The anatomy of a DQG certificate for the cyclobutadiene radical anion (C₄H₄⁻) with C1–H1 and C3–H3 at 1.6 Å, (9e, 8o)

The model geometry is C2h, with these bond lengths in Å: C1–C2, C1–C4, C2–C3, C3–C4 1.45; C1–H1, C3–H3 1.10; C2–H2, C4–H4 1.10. Angles: C4–C1–C2 86°, H1–C1–C2 128°. Dihedrals: C4–C1–C2–C3 0°, H1–C1–C2–C3 about 137°, H2–C2–C1–C4 180°. From there C1–H1 and C3–H3 are set to 1.6 Å, the pieces moving rigidly. H is the Coulomb Hamiltonian of 9 electrons in the 8 natural orbitals of a ²Bg CASSCF/6-31G solution, with 10 inner orbitals (4 ag, 1 bg, 3 au, 2 bu) kept full. This finite model is defined by its integrals in double precision, and its lower bounds say nothing about the continuum.

Orbitals (C2h labels; main atomic weights):
1 (bu): π(C–C); C2/C4 2p 55%, C1/C3 2p 45%
2 (ag): σ(C1–H1, C3–H3); C1/C3 2p 39%, H1/H3 1s 35%
3 (bu): σ(C1–H1, C3–H3); H1/H3 1s 59%, C1/C3 2p 34%
4 (ag): nonbonding; C1/C3 2p 73%, H1/H3 1s 19%
5 (bg): nonbonding; C2/C4 2p 98%
6 (bu): π*(C–C); C1/C3 2p 48%, C2/C4 2p 23%
7 (ag): σ*(C1–H1, C3–H3); H1/H3 1s 45%, C1/C3 2p 41%
8 (bu): π*(C–C); C1/C3 2p 49%, C2/C4 2p 24%

The determinant Φ with occupations |22221000⟩ and unpaired spins up lies at −153.3601 hartree. E is H's lowest doublet eigenvalue, in millihartree (mEh) from there, and −E will be called the correlation energy. Which spin and symmetry blocks of the D, Q and G conditions carry the lower bound, and which squares hold its slack?

Energy bounds are rounded outwards (lower ones down, upper ones up). The gaps and percentages that follow come from the printed numbers, except the channels' shares in Φ and Ψ, which are rounded to add up to 100%.

⟨H⟩ is linear in the one- and two-electron density matrices (the moments), so its minimum under conditions that every state obeys is a lower bound, here certified in interval arithmetic. The minimizing moments are called the optimum. With annihilators a, occupations n = a†a and their total N, ⟨B†B⟩ ≥ 0 for any linear combination B of monomials aa (D), a†a† (Q) or a†a (G). For aaa (T1) or a†aa (T2), the three-electron terms cancel in ⟨B†B + BB†⟩ ≥ 0. T2′ is ⟨B†B + CC†⟩ ≥ 0, where C is of type a†aa and B adds single annihilators to it. The moments are averaged over the doublet (Φ's and Ψ's below, too), and obey the sum rules ⟨S²⟩ = 3/4 and ⟨X(N − 9)⟩ = 0 for X = 1 or a†a. So the 9 electrons form 12 singlet and 24 triplet pairs, and the 7 holes 15/2 and 27/2. The singlet operators are P(p,q) = (a_p↑a_q↓ + a_q↑a_p↓)/√2, P(p,p) = a_p↑a_p↓ and C(p,q) = (a†_p↑a_q↑ + a†_p↓a_q↓)/√2, and the triplets are represented by R(p,q) = a_p↑a_q↑ and M(p,q) = a†_p↑a_q↓. Each condition thus splits into a singlet and a triplet channel, which are matrices with a row for each operator.

Full CI (542 ²Bg functions) gives a state Ψ with the leading weights |22221000⟩ 0.841, |22201200⟩ 0.032, |12221100⟩ 0.016, |12221001⟩ 0.012, |21121110⟩ 0.0097, |21121011⟩ 0.0088 and occupations 1.954, 1.937, 1.926, 1.879, 1.000, 0.154, 0.090, 0.060. Ψ proves E ≤ −122.38 and is numerically exact, so a lower bound's gap to that is its own slack. DQG gives E ≥ −152.6 in 0.4 s, a gap of 30.22 mEh, or 25% of the correlation energy.

The multipliers found write H − L = Σ w B†B, with L the bound and w ≥ 0 in mEh, up to the sum rules and the spin average. So in Φ the squares add up to −L = 152.6 mEh. These are the largest, with the leading terms of each normalized B (all such details are uncertified).
block | terms of B that annihilate Φ | its other terms | w | ⟨B†B⟩ in Φ | product
G singlet Bu | 0.45 C(7,8) − 0.37 C(2,3) + 0.37 C(4,6) + … | 0.14 C(6,4) + 0.07 C(6,2) + 0.06 C(7,1) + 0.05 C(8,4) − 0.04 C(8,2) + … | 917 | 0.031 | 28.4
G singlet Ag | 0.53 C(2,7) − 0.49 C(3,8) − 0.39 C(4,7) + … | 0.15 C(3,3) − 0.13 C(1,1) − 0.12 C(7,4) + 0.11 C(7,2) − 0.10 C(8,3) + … | 436 | 0.049 | 21.4
G singlet Bu | 0.60 C(3,7) − 0.40 C(2,8) + 0.36 C(4,8) + … | 0.12 C(7,3) + 0.09 C(6,2) + 0.08 C(8,4) − 0.06 C(8,2) + 0.03 C(6,4) + … | 365 | 0.035 | 12.8
Q singlet Au | 0.95 P†(1,5) + … | −0.22 P†(5,8) − 0.22 P†(5,6) | 235 | 0.049 | 11.5
That is 49% of the sum.

In Ψ they add up to the gap, and the bound would be exact if every B annihilated Ψ. These are the largest there.
block | terms of B that annihilate Φ | its other terms | w | ⟨B†B⟩ in Ψ | product
G singlet Bu | 0.45 C(7,8) − 0.37 C(2,3) + 0.37 C(4,6) + … | 0.14 C(6,4) + 0.07 C(6,2) + 0.06 C(7,1) + 0.05 C(8,4) − 0.04 C(8,2) + … | 917 | 0.0063 | 5.78
G triplet Ag | 0.60 M(6,6) + 0.48 M(8,8) + 0.38 M(6,8) + … | −0.03 M(6,3) + 0.03 M(8,3) + 0.03 M(7,4) + 0.02 M(5,5) − 0.02 M(7,2) + … | 146 | 0.015 | 2.19
G triplet Ag | 0.71 M(1,8) + 0.59 M(1,6) + 0.15 M(1,1) + … | 0.19 M(5,5) − 0.07 M(7,4) − 0.06 M(8,1) − 0.04 M(6,1) + 0.03 M(7,2) + … | 319 | 0.0059 | 1.88
G singlet Au | 0.58 C(5,8) + 0.53 C(5,6) − 0.53 C(1,5) + … | −0.24 C(5,1) + 0.14 C(8,5) + 0.14 C(6,5) + … | 111 | 0.014 | 1.55
That is 38% of the sum.

Each channel's share of those two sums, over all its squares before rounding, and the bound without it:
channel | rows | in Φ | in Ψ | E ≥ without it | factor on the gap
D singlet | 36 | 12% | 11% | −156.9 | ×1.14
D triplet | 28 | < 1% | < 1% | −152.6 | ×1.00
Q singlet | 36 | 22% | 13% | −170.8 | ×1.60
Q triplet | 28 | < 1% | 7% | −155.6 | ×1.10
G singlet | 64 | 49% | 45% | −838 | ×23.7
G triplet | 64 | 17% | 24% | −167.0 | ×1.48

Without the G singlet, the optimum violates G, for example on orbitals 2, 3 [σ(C1–H1, C3–H3)], 4 [nonbonding], 6 [π*(C–C)], 7 [σ*(C1–H1, C3–H3)] and 8 [π*(C–C)]. Take B₁ = a†₆↑a₄↑, B₂ = a†₇↓a₈↓ and B₃ = a†₂↑a₃↑.
rounded mean of | Ψ | optimum
B₁†B₁ = n₄↑(1−n₆↑) = n₄↑ − n₄↑n₆↑ | 0.906 | 0.305
B₂†B₂ = (1−n₇↓)n₈↓ = n₈↓ − n₇↓n₈↓ | 0.029 | 0.087
B₃†B₃ = (1−n₂↑)n₃↑ = n₃↑ − n₂↑n₃↑ | 0.030 | 0.087
B₁†B₂ = a†₄↑a₆↑a†₇↓a₈↓ = a†₄↑a†₇↓a₈↓a₆↑ | −0.001 | −0.241
B₁†B₃ = a†₄↑a₆↑a†₂↑a₃↑ = a†₂↑a†₄↑a₆↑a₃↑ | 0.000 | 0.240
B₂†B₃ = a†₈↓a₇↓a†₂↑a₃↑ = a†₂↑a†₈↓a₇↓a₃↑ | 0.010 | 0.135
For B = B₁ + B₂ − B₃, the last column gives ⟨B†B⟩ = 0.305 + 0.087 + 0.087 − 2×0.241 − 2×0.240 − 2×0.135 = −0.753, against 0.943 in Ψ.

Without the Q singlet, the optimum violates Q, for example on orbital 5 [nonbonding]. For B = a†₅↑a†₅↓, B†B = (1−n₅↑)(1−n₅↓) = 1 − n₅↑ − n₅↓ + n₅↑n₅↓ has the rounded mean 0.000 in Ψ, but −0.069 in that optimum.

Without the G triplet, the optimum violates G, for example on orbital 6 [π*(C–C)]. For B = a†₆↑a₆↓, B†B = (1−n₆↑)n₆↓ = n₆↓ − n₆↑n₆↓ has the mean 0.025 in Ψ, but −0.006 in that optimum.

Without the D singlet, the optimum violates D, for example on orbitals 4, 5 [nonbonding] and 6 [π*(C–C)]. Take B₁ = a₄↓a₄↑, B₂ = a₅↓a₅↑ and B₃ = a₆↓a₆↑.
rounded mean of | Ψ | optimum
B₁†B₁ = n₄↑n₄↓ | 0.920 | 0.853
B₂†B₂ = n₅↑n₅↓ | 0.000 | 0.077
B₃†B₃ = n₆↑n₆↓ | 0.052 | 0.070
B₁†B₂ = a†₄↑a†₄↓a₅↓a₅↑ | 0.000 | 0.014
B₁†B₃ = a†₄↑a†₄↓a₆↓a₆↑ | −0.172 | −0.211
B₂†B₃ = a†₅↑a†₅↓a₆↓a₆↑ | 0.000 | −0.054
For B = B₁ + 2B₂ + 4B₃, the last column gives ⟨B†B⟩ = 0.853 + 4×0.077 + 16×0.070 + 4×0.014 − 8×0.211 − 16×0.054 = −0.215, against 0.376 in Ψ.

Without the Q triplet, the optimum violates Q, for example on orbitals 2, 3 [σ(C1–H1, C3–H3)], 6 [π*(C–C)] and 7 [σ*(C1–H1, C3–H3)]. Take B₁ = a†₃↑a†₇↑ and B₂ = a†₂↑a†₆↑.
rounded mean of | Ψ | optimum
B₁†B₁ = (1−n₃↑)(1−n₇↑) = 1 − n₃↑ − n₇↑ + n₃↑n₇↑ | 0.0187 | 0.0183
B₂†B₂ = (1−n₂↑)(1−n₆↑) = 1 − n₂↑ − n₆↑ + n₂↑n₆↑ | 0.0156 | 0.0056
B₁†B₂ = a₇↑a₃↑a†₂↑a†₆↑ = a†₂↑a†₆↑a₇↑a₃↑ | −0.0100 | −0.0145
In the last column the cross term's size exceeds the Cauchy–Schwarz limit √(0.0183×0.0056) = 0.0101. For B = B₁ + B₂, ⟨B†B⟩ = 0.0183 + 0.0056 − 2×0.0145 = −0.0051, against 0.0143 in Ψ.

Dropping a single symmetry block of G gives these lower bounds, and factors on the gap.
symmetry | rows | singlet | triplet
Ag | 26 | −216.2 (×3.10) | −164.1 (×1.38)
Bg | 6 | −152.6 (×1.00) | −152.6 (×1.00)
Au | 8 | −153.7 (×1.04) | −152.7 (×1.00)
Bu | 24 | −757 (×21.0) | −156.2 (×1.12)

Adding three-index channels to DQG, one at a time:
added | rows | E ≥ | gap closed | seconds
T1 doublet | 168 | −136.23 | 54% | 0.6
T1 quartet | 56 | −149.2 | 11% | 0.4
T2′ doublet | 520 | −124.61 | 93% | 3.1
T2′ quartet | 224 | −142.38 | 34% | 0.8
all four | 968 | −124.39 | 93% | 4.5